A Landau-level droplet of five spin-polarized fermions at L = 25 with V₁ and V₃ repulsion: bounds from smaller clusters

Five spin-polarized fermions in the plane are restricted to one Landau level, with orbitals of angular momentum 0, 1, 2, … and total angular momentum L = 25, which leaves 84 states. A pair of relative angular momentum m (odd) has the energy V_m = 1 at m = 1, 0.25 at m = 3 and 0 beyond. Bound the least interaction energy E.

Bounds are rounded outwards (lower ones down, upper ones up), the certificate's constant down, and the first term of each S(x) up. Gaps come from the printed numbers.

The energy is Σ V_m n_m, where n_m ≥ 0 is the mean number of pairs with that m, so conditions on the n_m bound it from below. The m of the 10 pairs sum to 5/2 times the part of L that isn't in the centre of mass, so Σ m n_m ≤ 5·25/2 = 62.5, a mean m ≤ 25/4. That allows n₅ = 10, so it gives only E ≥ 0.

The guiding-centre structure factor at wave number √x is a mean square. Averaged over directions, that says S(x) = 2.5 exp(x/2) + Σ n_m L_m(x) ≥ 0, with Laguerre's L_m. With the first term rounded up, that optimum has S(0.7) ≈ 3.55 + 10·(−0.573) ≈ −2.2. Imposing it at 19 points up to x = 5 gives 0.64, at n₃ ≈ 2.57, n₅ ≈ 5.38, n₁₃ ≈ 1.43 and n₁₅ ≈ 0.623 (rounded afterwards). The rounded certificate is V_m ≥ 0.6041 − 0.0512 m + 0.575 L_m(0.6) + 0.0727 L_m(0.7) for m = 1, 3, …, 25, so E ≥ 10·0.6041 − 0.0512·62.5 − 0.575·3.38 − 0.0727·3.55 ≥ 0.63. The unrounded certificate, which isn't printed, proves the stronger 0.64.

Clusters give another bound. Let e_k(M) be the least energy of k particles with angular momentum M. Any k of the five have the same energy per pair as the whole, and a mean internal M ≤ 25(k − 1)/4, so the lower convex hull of e_k over all M ≤ 25 bounds that energy. Only M near the mean are listed, but the hull also takes in the others, bounded by diagonalization or by the hull for k − 1.
k = 3, mean M ≤ 25/2: for M = 8 to 17, e₃ ≥ 1.0078, 0.3377, 0.3377, 0.3377, 0.0757, 0.0757, 0.0757, 0, 0, 0. The hull rests on M = 12 and 15, so E ≥ (10/3)·[(5/6)·0.0757 + (1/6)·0] ≥ 0.21.
k = 4, mean M ≤ 75/4: for M = 14 to 23, e₄ ≥ 1.1318, 1.1318, 1.1009, 1.0927, 0.5133, 0.5133, 0.4966, 0.4966, 0.2095, 0.2095. The hull rests on M = 18 and 22, so E ≥ (10/6)·[(13/16)·0.5133 + (3/16)·0.2095] ≥ 0.76.

From above, the best single configuration, in the orbitals 3, 4, 5, 6, 7, has n₁, n₃, …, n₁₅ ≈ 1.68, 1.64, 1.49, 1.79, 1.88, 1.10, 0.42, 0 and, from all its unrounded n_m, E ≤ 2.10. Diagonalization gives 0.48, 3.51, 1.86, 1.13, 1.04, 0.95, 0.63, 0.29 and E ≤ 1.36.
bound | largest matrix | E ≥ | gap/1.36 | time
pairs | 1 | 0.00 | 100% | –
pairs and S(x) | 1 | 0.64 | 53% | 7 ms
k = 3 | 24 | 0.21 | 85% | 10 ms
k = 4 | 94 | 0.76 | 44% | 30 ms

For L = 22 to 27, the best of these methods, rerun at each L, put E in [1.24, 1.95], [1.04, 1.93], [0.85, 1.86], [0.76, 1.36], [0.66, 1.36], [0.57, 1.28].